Delsarte–Yudin bounds for 98 particles on the sphere S² with the Yukawa repulsion exp(−10r)/r

N = 98 classical particles lie on the unit sphere in ℝ³, and r is the chord between two. The energy E sums exp(−10r)/r over all 4753 pairs, and E₀ is its minimum.

Bounds are rounded outwards (lower ones down, upper ones up). Gaps come from the printed bounds, and shares of the gap are rounded so that they add up.

Write exp(−10r)/r as f(t), with t = x·y = 1 − r²/2. The zonal polynomials of S² are P₁ = t, P₂ = (3t² − 1)/2, P₃ = (5t³ − 3t)/2, P₄ = (35t⁴ − 30t² + 3)/8, P₅ = (63t⁵ − 70t³ + 15t)/8, P₆ = (231t⁶ − 315t⁴ + 105t² − 5)/16, P₇ = (429t⁷ − 693t⁵ + 315t³ − 35t)/16, … By the addition theorem, each structure factor S_k = 1 + (1/49) Σ_pairs P_k(t) is a sum of squares. For h = Σ c_k P_k,
E = 4802 c₀ − 49 h(1) + Σ_pairs (f − h) + 49 Σ_(k≥1) c_k S_k,
so E₀ ≥ 4802 c₀ − 49 h(1) if h ≤ f and c₁, c₂, … ≥ 0.

Where should h touch f? The uniform moments are ⟨t^j⟩ = 0, 1/3, 0, 1/5, 0, 1/7, 0, 1/9, 0, … If S₁ to S_m vanished, a particle's 97 partners would have Σ t^j = 98⟨t^j⟩ − 1 = −1, 95/3, −1, 93/5, −1, 13, −1, 89/9, −1, … up to j = m. Rule m, the Gauss or Radau quadrature for these sums, puts w partners at each root t of a polynomial. As f's derivatives are nonnegative, its Hermite interpolant there is an h ≤ f. Each has c_k ≥ 0, and proves E₀ ≥ 49 Σ w f. The last column is the rule's own 1 + Σ w P_(m+1)(t), which no real configuration can make negative. The table skips some m, and its entries are calculated from the unrounded t and w.
m | polynomial | t (w) | f(t) | lower bound | S_(m+1)
1 | 97t + 1 | −0.010 (97) | 4.719×10⁻⁷ | 0.002 | −47
2 | (t + 1)(72t − 23) | −1 (24.24), 0.319 (72.76) | 1.031×10⁻⁹, 7.350×10⁻⁶ | 0.02 | −52
3 | 141t² + 3t − 46 | −0.582 (48.47), 0.561 (48.53) | 1.059×10⁻⁸, 9.057×10⁻⁵ | 0.2 | −36
4 | (t + 1)(115t² − 43t − 23) | −1 (10.77), −0.298 (49.67), 0.672 (36.56) | 1.031×10⁻⁹, 6.254×10⁻⁸, 0.0003733 | 0.6 | −38
7 | 1435t⁴ + 70t³ − 1200t² − 30t + 117 | −0.863 (16.83), −0.348 (31.55), 0.323 (31.57), 0.839 (17.05) | 2.145×10⁻⁹, 4.495×10⁻⁸, 7.609×10⁻⁶, 0.006090 | 5.0 | −25
12 | (t + 1)(858t⁶ − 297t⁵ − 990t⁴ + 270t³ + 270t² − 45t − 10) | −1 (1.96), −0.857 (11.49), −0.548 (18.3), −0.135 (21.49), 0.300 (20.44), 0.672 (15.44), 0.913 (7.89) | 1.031×10⁻⁹, 2.218×10⁻⁹, 1.300×10⁻⁸, 1.903×10⁻⁷, 6.159×10⁻⁶, 0.0003771, 0.03665 | 14.45 | −19
16 | degree 9 | −1 (1.14), −0.916 (6.84), …, 0.504 (13.95), 0.756 (10.48), 0.926 (6.07) | 1.031×10⁻⁹, 1.613×10⁻⁹, …, 4.762×10⁻⁵, 0.001316, 0.05484 | 17.025 | −6.6
17 | degree 9 | −0.972 (3.52), −0.855 (7.89), …, 0.518 (13.3), 0.760 (10.17), 0.926 (6.01) | 1.195×10⁻⁹, 2.245×10⁻⁹, …, 5.543×10⁻⁵, 0.001403, 0.05557 | 17.094 | 2.3
At m = 18, the rule has a root outside (−1, 1). Rule 17 has S₁₉ = 20, S₂₀ = −1.2, S₂₁ = −8.1, S₂₂ = 1.8, S₂₃ = −1.6.

For an explicit h of degree 7, round the nodes to −0.9, −0.9, −0.3, −0.3, 0.3, 0.3, 0.8, 0.8 (doubled where h is tangent). Calculated unrounded and shown to 4 decimals (or to one digit where that would give 0), f's divided differences are
order 0: 2×10⁻⁹, 2×10⁻⁹, 6×10⁻⁸, 6×10⁻⁸, 6×10⁻⁶, 6×10⁻⁶, 0.0028, 0.0028
order 1: 9×10⁻⁹, 1×10⁻⁷, 4×10⁻⁷, 1×10⁻⁵, 0.0001, 0.0057, 0.0519
order 2: 2×10⁻⁷, 5×10⁻⁷, 2×10⁻⁵, 0.0001, 0.0112, 0.0924
order 3: 6×10⁻⁷, 1×10⁻⁵, 0.0001, 0.0101, 0.1625
order 4: 1×10⁻⁵, 0.0001, 0.0091, 0.1385
order 5: 0.0001, 0.0053, 0.1177
order 6: 0.0031, 0.0661
order 7: 0.0371
h = 2×10⁻⁹ + (9×10⁻⁹)(t + 0.9) + (2×10⁻⁷)(t + 0.9)² + (6×10⁻⁷)(t + 0.9)²(t + 0.3) + (1×10⁻⁵)(t + 0.9)²(t + 0.3)² + 0.0001(t + 0.9)²(t + 0.3)²(t − 0.3) + 0.0031(t + 0.9)²(t + 0.3)²(t − 0.3)² + 0.0371(t + 0.9)²(t + 0.3)²(t − 0.3)²(t − 0.8)
= −0.0002 − 0.0001t + 0.0042t² + 0.0036t³ − 0.0286t⁴ − 0.0244t⁵ + 0.0402t⁶ + 0.0371t⁷
= 0.0012 + 0.0039 P₁ + 0.0056 P₂ + 0.0063 P₃ + 0.006 P₄ + 0.0045 P₅ + 0.0028 P₆ + 0.0014 P₇.
Here f − h = (t + 0.9)²(t + 0.3)²(t − 0.3)²(t − 0.8)² f⁽⁸⁾(ξ)/40320 ≥ 0, h(1) = 0.0317 and E₀ ≥ 4.

Rule 17 violates S₂₀ ≥ 0. Linear programs go further, with h ≤ f proved in interval arithmetic.
degree | k > 17 held at S_k ≈ 0 | nearest shells t (w) with w ≥ 0.01, uncertified | lower bound | next S_k ≤ −0.002 (k ≤ 44) | seconds
20 | 20 | 0.518 (13.29), 0.76 (10.17), 0.926 (6.01) | 17.095 | S₂₁ = −9.2 | 0.1
21 | 20, 21 | 0.522 (13.06), 0.76 (10.1), 0.926 (6) | 17.105 | S₂₂ = −6.1 | 0.1
22 | 20, 21, 22 | 0.525 (12.79), 0.761 (10.04), 0.926 (5.99) | 17.112 | S₂₃ = −11 | 0.1
23 | 20, 21, 22, 23 | 0.535 (11.82), 0.762 (9.9), 0.926 (5.97) | 17.127 | S₂₄ = −9.8 | 0.1
44 | 20, 21, 22, 23, 24, 25, 26, 27, 28, 29, 30, 31, 34, 35, 36, 39, 40, 41, 42, 43, 44 | 0.719 (5.53), 0.787 (5.47), 0.927 (5.85) | 17.211 | – | 0.3

The best of 1000 numerical descents has, numerically, the point group C2, 49 kinds of site and the Delaunay coordinations 5 (×12), 6 (×86), with t from −1 to 0.937. Its verified energy gives 17.211 ≤ E₀ ≤ 17.497. Relative to the upper bound, the gap is 100% at degree 1, 100% at 2, 99% at 3, 97% at 4, 71% at 7, 17% at 12, 2.7% at 16, 2.3% at 17, 2.3% at 20, 2.2% at 21, 2.2% at 22, 2.1% at 23 and 1.6% at 44.

Of the remaining gap of 0.286, Σ (f − h) supplies 47.4% (all shares are uncertified, and from unrounded values). Here the trial's pairs are assigned to the relaxed optimum's nearest shell in t, for the first 7 of 20:
r | partners, relaxed | partners, trial | share of gap
0.382 | 5.85 | 5.88 | 44.0%
0.653 | 5.47 | 5.61 | 2.8%
0.750 | 5.53 | 5.59 | 0.4%
0.973 | 9.85 | 9.94 | 0.2%
1.090 | 4.99 | 5.27 | under 0.1%
1.239 | 5.18 | 4.14 | under 0.1%
1.282 | 7.61 | 8.53 | under 0.1%
The S_k supply 52.6%, with 23.0% from those that the next table leaves out. Forbidding P_k at degree 44 adds the last column to the relative gap. A 0 means zero within the solvers' tolerance.
k | c_k | relaxed S_k | trial S_k | share of gap | loss
1 | 0.0260 | 0 | 4.8×10⁻⁸ | under 0.1% | 98%
2 | 0.0403 | 0 | 7.3×10⁻⁵ | under 0.1% | 98%
14 | 0.00630 | 0 | 0.069 | 7.5% | 7.8%
15 | 0.00333 | 0 | 0.030 | 1.7% | 4.2%
16 | 0.00143 | 0 | 0.20 | 4.8% | 1.4%
17 | 0.000401 | 0 | 0.93 | 6.4% | 0.24%
18 | 0 | 10 | 10 | 0% | 0
19 | 0 | 5.6 | 2.0 | 0% | 0
20 | 0.000201 | 0 | 1.1 | 3.9% | 0.19%
22 | 0.000650 | 0 | 0.48 | 5.3% | 0.34%

No slack term can exceed the gap, so a ground state has every r ≥ 0.21 (by interval bounds on the last f − h; the trial's least is 0.355) and S₁ ≤ 0.286/(49c₁) ≤ 0.23, or |Σx| ≤ 4.8.